Lower bounds from spin-reflection positivity for an acyclic C₁₂H₁₄ hydrocarbon in the Hubbard model

The molecule is C₁₂H₁₄, with the SMILES C=CC=CC(=C)C=C(C=C)C=C. Its 12 carbons, numbered in that order, have one π orbital each, and the 11 bonds are 1–2–3–4–5–6, 7–8–9–10, 11–12, 5–7 and 8–11. The Hamiltonian is H = −t Σ hᵢⱼ + U Σ nᵢ↑nᵢ↓, where hᵢⱼ = Σσ (c†ᵢσ cⱼσ + h.c.) hops along a bond. Here t = 1 and U = 4, so energies are in units of t.

E(M) is the lowest energy of this finite lattice model with 12 π electrons and Sᶻ = M, that is, with total spin at least M. We certify these energies and the spin gap.

Bounds are rounded outwards (lower ones down, upper ones up), unless marked ≈. Differences and percentages come from the printed numbers, and errors marked < are rounded up.

Atoms 1, 3, 5, 8, 10 and 12 form one sublattice, against six in the other, and we start from half the difference, M = 0. Exchange particles and holes for the down spins, with a sign on one sublattice. A state becomes a 924×924 matrix W, indexed by the occupations a of six up electrons and b of six down holes. H acts as L(W) = TW + WT + D∘W, where T is the spinless hopping, ∘ multiplies entries, and D(a, b) = 24 − 4a·b. The cross term is minus a Gram matrix.

Replacing a Hermitian W by |W| can't raise that term and changes no other, so some lowest state has W₀ ⪰ 0 (Lieb). If W ≻ 0 and L(W) ⪰ eW, then E(0) tr(W₀W) = tr(W₀L(W)) ≥ e tr(W₀W). This matrix form of Barta's bound needs only 924×924 factorizations for 853,776 amplitudes. The Hückel levels are ±2.124, ±1.776, ±1.375, ±1, ±0.576 and ±0.335. W = 1 has L(W) = 2T, so the lowest six give e ≈ 2×(−7.186) = −14.372. The best determinant found gives −5.13110 and a converged Lanczos vector −6.47391. Errors below are measured from the latter, as shares of the correlation energy between the two, 1.34281.

The matrix exp(−βT) is a projected spin-density-wave state, and multiplying its entries by exp(−gD), a Gutzwiller factor, keeps it positive. With tr W² = 1 and δ = 10⁻⁷ added to the diagonal, the largest e and the Rayleigh quotient bracket E(0) (a dash is below −100):

β | g = 0 | g = 0.05 | g = 0.1 | g = 0.2 | g = 0.3
0.3 | [−8.5, −4.6] | [−9.3, −4.2] | [−10.0, −3.7] | [−11.2, −2.7] | [−12.1, −1.9]
0.5 | [−19, −5.4] | [−7.5, −5.3] | [−8.2, −5.0] | [−9.7, −4.0] | [−10.9, −3.0]
0.7 | [−55, −5.2] | [−17, −5.69] | [−7.24, −5.71] | [−8.7, −4.9] | [−10.1, −3.8]
1.5 | [–, −3.6] | [−55, −5.0] | [−22, −5.83] | [−8.5, −6.16] | [−8.8, −5.3]
3 | [–, −2.6] | [−74, −4.2] | [−35, −5.3] | [−16.2, −6.14] | [−12.8, −5.61]
10 | [–, −2.3] | [–, −3.9] | [−73, −5.1] | [−90, −6.00] | [–, −5.56]

The best lower bound here, at β = 0.7 and g = 0.1, errs by 57%, and the best upper bound, at β = 1.5 and g = 0.2, by 23%. Lanczos vectors grown from W = 1 needn't be positive, so δ is tuned for their lower bounds.

steps | least eigenvalue of W | δ | E(0) ≥ | error | E(0) ≤ | error
4 | −0.02 | 0.1 | −9.82 | 249% | −5.262 | 90%
8 | −0.01 | 0.1 | −8.77 | 171% | −6.183 | 22%
12 | −0.01 | 0.1 | −11.00 | 337% | −6.431 | 3.2%
16 | −0.005 | 0.1 | −11.11 | 345% | −6.4698 | 0.31%
24 | −2×10⁻⁴ | 0.001 | −8.68 | 164% | −6.47388 | 0.0022%
32 | −10⁻⁵ | 10⁻⁴ | −7.66 | 88% | −6.47391 | <0.0008%

After 93 Lanczos steps, W's eigenvalues begin 0.617, 0.356, 0.283, 0.235 and 0.217, and eight of the 924 are below 10⁻⁷. With δ = 10⁻¹⁰ it proves −6.47394 ≤ E(0) ≤ −6.47391, in 13 s. Other sectors go the same way.

M | size of W | free electrons | E(M) ≥ | E(M) ≤ | E(M) − E(M − 1)
0 | 924 | −14.372 | −6.4740 | −6.4739 | –
1 | 792 | −13.702 | −6.1595 | −6.1594 | [0.3144, 0.3146]
2 | 495 | −12.550 | −5.6736 | −5.6735 | [0.4858, 0.4860]
3 | 220 | −10.550 | −4.8262 | −4.8261 | [0.8473, 0.8475]
4 | 66 | −7.800 | −3.5283 | −3.5282 | [1.2978, 1.2980]
5 | 12 | −4.248 | −1.8989 | −1.8988 | [1.6293, 1.6295]
6 | 1 | 0.000 | 0.0000 | 0.0000 | [1.8988, 1.8989]

So the ground state is a singlet, and the lowest state of higher spin is 0.3144 to 0.3146 above it, against 0.670 for free electrons.